Elementary eigenfunctions of LiH³⁺ at E = −1/8

An electron in ℝ³ has H = −½Δ − 3/r_A − 1/r_B in atomic units, with A and B fixed R apart. In ξ = (r_A+r_B)/R and η = (r_B−r_A)/R, some eigenfunctions are an exponential times a polynomial. At which distances does that happen for axial angular momentum 1 and energy −1/8? Which levels are these, and what bounds follow at other R?

Bounds are rounded outwards (lower ones down, upper ones up). Slacks come from the printed bounds.

Put p = (1/4)R and ψ = (x+iy)f(ξ)g(η), with AB along z. Then 2r_Ar_B(H + 1/8) acts on fg as X + Y, where
X = −(ξ²−1)∂² − 4ξ∂ + p²(ξ²−1) − 16pξ and Y = −(1−η²)∂² + 4η∂ + p²(1−η²) − 8pη,
the last coefficients being R times the charges' sum 4 and difference 2. A solution needs Xf = αf and Yg = −αg. With s = ξ − 1, X acts as follows on the powers of s that multiply e^(−ps):
1 → −12p − 12ps,
s → −4 + (−8p − 4)s − 10ps²,
s² → −12s + (−4p − 10)s² − 8ps³,
s³ → −24s² − 18s³ − 6ps⁴,
s⁴ → −40s³ + (4p − 28)s⁴ − 4ps⁵,
s⁵ → −60s⁴ + (8p − 40)s⁵ − 2ps⁶,
s⁶ → −84s⁵ + (12p − 54)s⁶.
So it keeps polynomials of degree 6. In w = −η − 1, −Y has the same form, and keeps those of degree 2:
1 → −4p − 4pw,
w → −4 − 4w − 2pw²,
w² → −12w + (4p − 10)w².

The leading minors of α minus the first tridiagonal matrix begin
α + 12p,
α² + 20pα + 4α + 96p²,
α³ + 24pα² + 14α² + 176p²α + 96pα + 40α + 384p³ − 480p²,
α⁴ + 24pα³ + 32α³ + 176p²α² + 336pα² + 292α² + 384p³α − 1152p²α + 960pα + 720α − 11520p³ − 8640p².
The leading minors of α minus the second tridiagonal matrix are
α + 4p,
α² + 4pα + 4α,
α³ + 14α² − 16p²α + 40α − 96p².
Eliminating α, the two determinants share a root, for p ≠ 0, exactly when 32768p¹² − 2289664p¹⁰ + 49333760p⁸ − 351602016p⁶ + 416285028p⁴ + 385713900p² − 105249375 = 0. That has 5 positive roots. The zeros of f on ξ > 1 and of g on |η| < 1 then say which level it is, by Sturm's theorem, and it is named after its united-atom limit.

p ≈ 0.4769, R₀ in [1.9075, 1.9076], α ≈ −4.26: f ≈ (ξ+0.46)(ξ−2.74)(ξ−5.41)(ξ−9.08)(ξ−14.08)(ξ−21.31)e^(−pξ) has 5 nodes and g ≈ (η+6.31)(η−0.29)e^(pη) has one node, so this is 8dπ.
p ≈ 1.500, R₀ in [6.0019, 6.002], α ≈ −12.23: f ≈ (ξ+0.80)(ξ+0.31)(ξ−1.60)(ξ−2.68)(ξ−4.24)(ξ−6.52)e^(−pξ) has 4 nodes and g ≈ (η−0.03)(η−0.72)e^(pη) has 2 nodes, so this is 8fπ.
p ≈ 3.348, R₀ in [13.393, 13.394], α ≈ 10.16: f ≈ (ξ+0.83)(ξ−1.12)(ξ−1.40)(ξ−1.85)(ξ−2.52)(ξ−3.51)e^(−pξ) has 5 nodes and g ≈ (η+1.79)(η+1.22)e^(pη) has no node, so this is 7pπ.
p ≈ 4.553, R₀ in [18.213, 18.214], α ≈ −5.86: f ≈ (ξ+0.91)(ξ+0.66)(ξ−1.11)(ξ−1.38)(ξ−1.83)(ξ−2.53)e^(−pξ) has 4 nodes and g ≈ (η+1.27)(η−0.82)e^(pη) has one node, so this is 7dπ.
p ≈ 6.016, R₀ in [24.065, 24.066], α ≈ −28.60: f ≈ (ξ+0.94)(ξ+0.79)(ξ+0.52)(ξ−1.11)(ξ−1.39)(ξ−1.87)e^(−pξ) has 3 nodes and g ≈ (η−0.64)(η−0.90)e^(pη) has 2 nodes, so this is 7fπ.

By the virial theorem the product RE falls along a level as R grows. So (−1/8)R₀/R is a lower bound at every R < R₀, and an upper bound at every R > R₀. Here it is beside enclosures from long Laguerre and Legendre series with proved tails, the slack being its distance from their nearer end:
level | R | bound | enclosure | slack/(−E)
8dπ | 1.8 | E ≥ −0.1325 | [−0.1252, −0.1251] | 5.8%
8dπ | 2 | E ≤ −0.1192 | [−0.1249, −0.1248] | 4.5%
8fπ | 5.5 | E ≥ −0.1365 | [−0.1260, −0.1259] | 8.3%
8fπ | 6.5 | E ≤ −0.1154 | [−0.1240, −0.1239] | 6.9%
7pπ | 13 | E ≥ −0.1288 | [−0.1255, −0.1254] | 2.6%
7pπ | 14 | E ≤ −0.1195 | [−0.1244, −0.1243] | 3.9%
7dπ | 17 | E ≥ −0.1340 | [−0.1264, −0.1263] | 6.0%
7dπ | 20 | E ≤ −0.1138 | [−0.1232, −0.1231] | 7.6%
7fπ | 23 | E ≥ −0.1308 | [−0.1262, −0.1261] | 3.6%
7fπ | 25 | E ≤ −0.1203 | [−0.1241, −0.1240] | 3.0%